Quantum bond vibrations in an acyclic C₁₄H₁₆ skeleton

In a Su–Schrieffer–Heeger model without Coulomb terms, 14 π electrons in all, each of spin ½, move on 14 carbon atoms, bonded along 1–2–3–4–5–6–7–8–9–10–11–12, 7–14, 10–13. The one-electron matrix h has −t on each of the 13 bonds, and each t is the coordinate of its own untruncated oscillator, with the potential (t − 1)²/κ and the quantum ω. In units of an unstrained bond's hopping, κ = 0.8 and ω = 0.1. Enclose the ground energy E, counted from the free oscillators' zero-point energy.

Bounds are rounded outwards (lower ones down, upper ones up), and both terms of a bond's energy are rounded so as to lower it. The tables' gaps come from the printed numbers.

At t = 1, det(x + h) = x¹⁴ − 13x¹² + 64x¹⁰ − 149x⁸ + 168x⁶ − 86x⁴ + 17x² − 1. The occupied Hückel levels are −2.086, −1.866, −1.656, −1.168, −0.849, −0.491, −0.319, which before rounding give −16.868. A Lewis structure that doubles 1–2, 3–4, 5–6, 7–14, 8–9, 10–13, 11–12, at t = 1.8, gives E ≤ −7·2.8 = −19.6.

At any geometry the electrons' energy is at least −tr|X|, with X = h − μ, and tr|X| ≤ tr(A + XA⁻¹X)/2 for every matrix A > 0. That is quadratic in the t's, so H lies above a set of softened harmonic oscillators. For μ = 0 and a diagonal A, each atom adds −A/2. A bond gains −ct², with c the mean of 1/A on its two atoms, and its ground energy is −c/(1 − κc) + (ω/2)(√(1 − κc) − 1).
A = 2.2, as in McClelland's bound, gives E ≥ −14·1.1 − 13(0.7143 + 0.0102) = −24.8185. Better, take A = 1.7 on the four atoms with one bond, 2.2 on the eight atoms with two bonds and 2.7 on the two atoms with three bonds:
two bonds of type 1–2: c = 195/374, 1 − κc = 109/187, energy −0.8945 − 0.0119
two bonds of type 1–3: c = 220/459, 1 − κc = 283/459, energy −0.7774 − 0.0108
five bonds of type 2–2: c = 5/11, 1 − κc = 7/11, energy −0.7143 − 0.0102
four bonds of type 2–3: c = 245/594, 1 − κc = 199/297, energy −0.6156 − 0.0091
So E ≥ −(4·1.7 + 8·2.2 + 2·2.7)/2 − 2·0.9064 − 2·0.7882 − 5·0.7245 − 4·0.6247 = −24.4105.

From above, relaxing the bonds to t = 1 + κp, with p the bond order, moves the levels to −3.05, −2.78, −2.48, −1.87, −1.49, −0.99, −0.73, at an elastic cost of 5.027. From the unrounded levels, that determinant gives E ≤ −21.754, and mixing in states with one phonon and one electron–hole pair gives E ≤ −21.790 (30 ms). The unrounded levels' HOMO–LUMO gap goes from 0.637 to 1.462. The tables give upper minus lower bound relative to the upper bound's gain over Hückel, here 4.922. The choice A = |X|, with μ at the Fermi level, makes the inequality exact at one geometry. At the relaxed one its diagonal is 1.60, 2.10, 1.93, 1.97, 1.99, 1.90, 2.36, 1.94, 1.95, 2.35, 2.06, 1.66, 1.50, 1.46. The first two rows are worked above, and each later bound is a separate certificate with a full matrix A.
A | E ≥ | gap
a number | −24.8185 | 62%
by number of bonds | −24.4105 | 53%
|X| with every t ≈ 1.51 | −24.684 | 59%
|X| at the relaxed geometry | −21.953 | 3.3%
optimized (8 ms) | −21.952 | 3.3%

At the relaxed geometry the comparison potential touches the true one and is convex, so for classical nuclei that geometry is the global minimum (to 10⁻⁶ in energy). The optimized A leaves frequencies of 0.55, 0.57, 0.60, 0.61, 0.66, 0.68, 0.70, 0.73, 0.77, 0.78, 0.81, 0.82, 0.83 times ω. Against the determinant it loses 0.198, 0.91% of that in the potential's minimum and 99.09% in zero-point energy, while the phonon admixture gains 0.036. Uncertified:
bonds | Hückel p | relaxed t | mean t in the lower bound
1–2 | 0.86 | 1.74 | 1.73
2–3 | 0.49 | 1.31 | 1.31
3–4 | 0.76 | 1.68 | 1.67
4–5 | 0.52 | 1.33 | 1.34
5–6 | 0.77 | 1.69 | 1.67
6–7 | 0.45 | 1.29 | 1.29
7–8 | 0.43 | 1.28 | 1.28
7–14 | 0.78 | 1.69 | 1.68
8–9 | 0.82 | 1.71 | 1.69
9–10 | 0.44 | 1.28 | 1.28
10–11 | 0.40 | 1.26 | 1.26
10–13 | 0.80 | 1.70 | 1.69
11–12 | 0.91 | 1.76 | 1.75

one change | range of relaxed t | E ≥, relaxed A | E ≥, optimized A | E ≤ | gap
ω = 0.03 | as above | −21.814 | −21.814 | −21.765 | 1.0%
ω = 0.3 | as above | −22.350 | −22.334 | −21.855 | 9.6%
ω = 0.5 | as above | −22.747 | −22.705 | −21.912 | 16%
ω = 1 | as above | −23.739 | −23.586 | −22.028 | 30%
κ = 0.1 | 1.04 to 1.09 | −17.498 | −17.498 | −17.469 | 4.8%
κ = 0.2 | 1.08 to 1.18 | −18.129 | −18.128 | −18.074 | 4.5%
κ = 0.3 | 1.11 to 1.28 | −18.761 | −18.760 | −18.683 | 4.2%
κ = 1.2 | 1.35 to 2.15 | −24.549 | −24.547 | −24.341 | 2.8%
κ = 1.5 | 1.40 to 2.44 | −26.519 | −26.517 | −26.286 | 2.5%